Free energy of a four-state model with exclusions on the square lattice

Each site of the infinite square lattice is in one of the states a, b, c, d. Nearest neighbours may not form the pairs ad, bc or dd, in either order. The states have activities (1, 2, 2, 2). Bound κ = lim Z^(1/N), where Z sums these weights on a rectangle of N sites with free boundaries. The free energy per site is −kT ln κ.

Bounds are rounded outwards (lower ones down, upper ones up), and the gaps between them come from the printed numbers.

Let λₙ and μₙ be the growth factors of Z per row on an open strip and on a cylinder, with rows of n sites. Building Z column by column instead uses a matrix S that is symmetric, because the weights are mirror symmetric. Rayleigh's principle for S, with half of a strip as trial vector, gives κ^(n−m) ≥ λₙ/λₘ for odd m < n, and tr Sⁿ gives κⁿ ≤ μₙ for even n (Calkin–Wilf).

Each growth factor is the top eigenvalue of a transfer matrix T. Rows equivalent under spatial symmetry or exchanging b with c form one class. Entry (i, j) sums the weights of all rows of class j that can follow one of class i. Rows that are forbidden, or that nothing can follow, are left out.

Strip of 1, on a, b, d: T = [1 4 0; 1 2 2; 0 4 0] has the characteristic factor x³ − 3x² − 10x + 8, so λ₁ ≈ 4.7505.
Strip of 2, on aa, ab, bb, bd: T = [1 8 8 0; 1 6 4 8; 1 4 4 8; 0 4 4 8] has the characteristic factor x³ − 18x² + 8x + 128, so λ₂ ≈ 17.094. Closing it changes nothing, so μ₂ = λ₂.
Strip of 3, on aaa, aab, aba, abb, abd, bab, bac, bbb, bbd, bdb, bdc, dbd: T = [1 8 4 16 0 8 8 16 0 0 0 0; 1 6 4 12 8 4 4 8 16 0 0 0; 1 8 2 8 0 8 8 8 0 16 16 0; 1 6 2 8 4 4 4 8 8 8 8 0; 0 4 0 4 0 8 8 8 0 16 16 0; 1 4 4 8 16 4 0 8 16 0 0 16; 1 4 4 8 16 0 4 0 16 0 0 16; 1 4 2 8 8 4 0 8 16 8 0 8; 0 4 0 4 0 4 4 8 8 8 8 0; 0 0 4 8 16 0 0 8 16 0 0 16; 0 0 4 8 16 0 0 0 16 0 0 16; 0 0 0 0 0 8 8 8 0 16 16 0] maps (47, 45, 56, 44, 48, 54, 48, 47, 34, 47, 41, 42) to (2903, 2781, 3471, 2733, 2956, 3379, 2979, 2923, 2116, 2936, 2560, 2600), so 2956/48 ≤ λ₃ ≤ 3379/54. Numerically, λ₃ ≈ 62.133.
Cylinder of 3, on aaa, aab, abb, bbb, bbd: T = [1 12 24 16 0; 1 10 16 8 16; 1 8 12 8 16; 1 6 12 8 24; 0 4 8 8 16] maps (17, 15, 13, 14, 10) to (733, 647, 565, 615, 436), so 733/17 ≤ μ₃ ≤ 615/14. Numerically, μ₃ ≈ 43.540.
Cylinder of 4, on aaaa, aaab, aabb, abab, abac, abbb, abdb, abdc, bbbb, bbbd, bdbd, bdcd: T = [1 16 32 16 16 64 0 0 32 0 0 0; 1 14 24 12 12 40 16 16 16 32 0 0; 1 12 20 8 8 32 16 16 16 32 0 0; 1 12 16 12 8 32 32 32 16 32 32 32; 1 12 16 8 12 16 32 32 0 32 32 32; 1 10 16 8 4 32 24 16 16 48 16 16; 0 4 8 8 8 24 32 32 16 32 32 32; 0 4 8 8 8 16 32 32 0 32 32 32; 1 8 16 8 0 32 32 0 16 64 32 0; 0 4 8 4 4 24 16 16 16 48 16 16; 0 0 0 8 8 16 32 32 16 32 32 32; 0 0 0 8 8 16 32 32 0 32 32 32] maps (31, 32, 28, 46, 40, 36, 41, 37, 36, 30, 38, 35) to (6271, 6407, 5599, 9255, 8079, 7239, 8272, 7408, 7279, 5992, 7632, 7056), so 5992/30 ≤ μ₄ ≤ 6271/31. Numerically, μ₄ ≈ 200.93.

Each eigenvalue lies between a Rayleigh quotient and the largest ratio (Tv)ᵢ/vᵢ of a positive vector (Collatz–Wielandt), and what follows uses those enclosures unrounded, or the exact values. The table takes the best m, and gives the least gap so far in ln κ over the estimated entropy, Δ ≈ 0.74 per site. The time at n = 5 includes finding μ₅.
n | m | κ ≥ | κ ≤ | gap/Δ | time
2 | 1 | 3.5983 | 4.1345 | 19% | <0.01 s
3 | 1 | 3.6164 | – | 18% | <0.01 s
4 | 3 | 3.6457 | 3.7650 | 4.4% | <0.01 s
5 | 3 | 3.6487 | – | 4.2% | 0.01 s
6 | 5 | 3.6555 | 3.7067 | 1.9% | 0.04 s
7 | 5 | 3.6570 | – | 1.8% | 0.04 s
8 | 7 | 3.6605 | 3.6888 | 1.0% | 2 s
9 | 7 | 3.6614 | – | 1.0% | 2 s

Parity matters here: μ₃^(1/3) = 3.518 is below κ.

Altogether 3.6614 ≤ κ ≤ 3.6888, so 1.2978 ≤ ln κ ≤ 1.3054. With all weights raised to the powers 1 ∓ 0.2, μ₈ gives κ ≤ 3.2982 and κ ≤ 4.1424. As ln κ is convex in that power, chords to κ ≥ 3.6614 bound its slope, the mean log weight per site: 0.522 ≤ ⟨ln w⟩ ≤ 0.618. So the entropy has 0.67 ≤ ln κ − ⟨ln w⟩ ≤ 0.79.